Completing the square for Li₂H₃⁸⁺ as a piece of the body-centred cubic lattice

Nuclei 1–5, of charges 1, 3, 1, 1, 3, are fixed at (0,1,0), (1,0,1), (2,1,0), (2,3,0) and (3,2,1), in units of 0.6/√3. An electron in ℝ³, at distances r₁, …, r₅ from them, has H = −½Δ − 1/r₁ − 3/r₂ − 1/r₃ − 1/r₄ − 3/r₅ in atomic units. We bound its ground energy E from below by an inequality that holds point by point.

Bounds are rounded outwards (lower ones down, upper ones up), and the proved floor on W also leaves a small margin. Gaps, and the percentages of them closed, come from the printed numbers.

For any real vector field F, ‖∇ψ + Fψ‖² ≥ 0 shows that E is at least the infimum of W = V + ½div F − ½|F|², V being H's potential. With unit vectors uᵢ pointing away from the nuclei, div uᵢ = 2/rᵢ. So F = u₁ + 3u₂ + u₃ + u₄ + 3u₅ cancels V exactly, but reaches |F| = 9 far away and proves only E ≥ −40.5.

The point group Cs makes the sites within {1,4} and {2,5} equivalent. The distances are
site | to 1 | to 2 | to 3 | to 4 | to 5
1 | 0 | 0.6 | 0.693 | 0.980 | 1.15
2 | 0.6 | 0 | 0.6 | 1.15 | 0.980
3 | 0.693 | 0.6 | 0 | 0.693 | 0.6

Keep those cusps but let F = Σ fᵢuᵢ weaken with tᵢ = rᵢ/(rᵢ + 0.6). Then V + ½div F = Σ [(fᵢ − Zᵢ)/rᵢ + ½uᵢ·∇fᵢ], Zᵢ being the charges. Tuning the coefficients, and then searching among round ones nearby, gives
f₁ = 1 − t₁ − 2.5t₁² + 2.5t₁t₂ + 0.5t₁t₃ + t₁t₄ − 1.5t₁t₅,
f₂ = 3 − 4t₂ − 6t₂² + 1.5t₂t₁ + 2.5t₂t₃ − 0.5t₂t₄ + 5.5t₂t₅,
f₃ = 1 − 3t₃ − 3t₃² + 2t₃(t₁+t₄) + t₃(t₂+t₅),
and the others by symmetry. Far away every t is 1, so Σ fᵢ = 2×0 + 2×2 + 1 = 5 and W = −12.5. At some nearer points, in floating point, with W from the two rounded columns before it:
point | all tᵢ | all fᵢ | V + ½div F | ½F² | W
centroid | 0.49 0.49 0.29 0.49 0.49 | 0.45 1.53 0.74 0.45 1.53 | −12.410 | 0.848 | −13.258
midway 1–2 | 0.33 0.33 0.49 0.63 0.63 | 0.64 2.63 0.23 0.42 0.51 | −9.569 | 2.692 | −12.261
midway 2–3 | 0.49 0.33 0.33 0.60 0.56 | 0.29 2.44 0.69 0.43 0.76 | −12.046 | 0.740 | −12.786
midway 1–3 | 0.37 0.45 0.37 0.56 0.59 | 0.66 1.97 0.56 0.40 0.97 | −10.889 | 2.181 | −13.070
midway 1–4 | 0.45 0.56 0.45 0.45 0.56 | 0.60 1.47 0.36 0.60 1.47 | −9.290 | 3.342 | −12.632
At a nucleus W stays finite, but can depend on the direction of approach: −10.80 ± 1.36 at 1, −10.74 ± 1.66 at 2 and −12.72 ± 0.16 at 3. The lowest value that a search finds is −13.496, at the distances 0.80, 0.26, 0.57, 1.2, 0.94 from the nuclei. Points prove nothing between them, so interval arithmetic covers space, up to symmetry, with about 100000 boxes, and proves W ≥ −13.51 in all of them and beyond. Hence E ≥ −13.51.

W is concave in the coefficients, so tuning them is a convex problem. The proved floors below come from unrounded coefficients, tuned with a penalty on their size and a margin far away to spare boxes; the last column is the optimum without those, on sample points and uncertified. If ten million boxes give no proof, the penalty is raised, and the table counts only the last try. Gaps are measured from the top of −12.877 ≤ E ≤ −12.843, which 11 Sturmian shells give in 3.5 s.
terms in fᵢ | coefficients | E ≥ | gap/(−E) | boxes | time | optimum
tᵢ | 3 | −21.2 | 65% | 4000 | 0.3 s | −21.0
up to tᵢ² | 6 | −17.2 | 34% | 8000 | 0.3 s | −16.9
up to tᵢ⁴ | 12 | −15 | 17% | 60000 | 0.5 s | −14.9
up to tᵢ², tᵢtⱼ | 16 | −13.4 | 4.3% | 200000 | 1.6 s | −13.34
up to tᵢ³, tᵢtⱼ | 19 | −13.17 | 2.5% | 700000 | 7.2 s | −13.15
up to tᵢ⁴, tᵢtⱼ, tᵢ²tⱼ, tᵢtⱼ² | 42 | −12.99 | 1.1% | 5000000 | 32 s | −12.98

From the optimum −16.9, two more powers of tᵢ close 49% of the gap, and the products tᵢtⱼ instead close 88%. Leaving out one product and its symmetric partners lowers the optimum −13.34 to −13.73 for t₂t₃ (0.6 apart) and −13.50 for t₂t₅ (0.980 apart), but widens the fourth row's optimal gap by under a fifth for t₁t₂ (0.6 apart), t₁t₃ (0.693 apart), t₁t₄ (0.980 apart) or t₁t₅ (1.15 apart).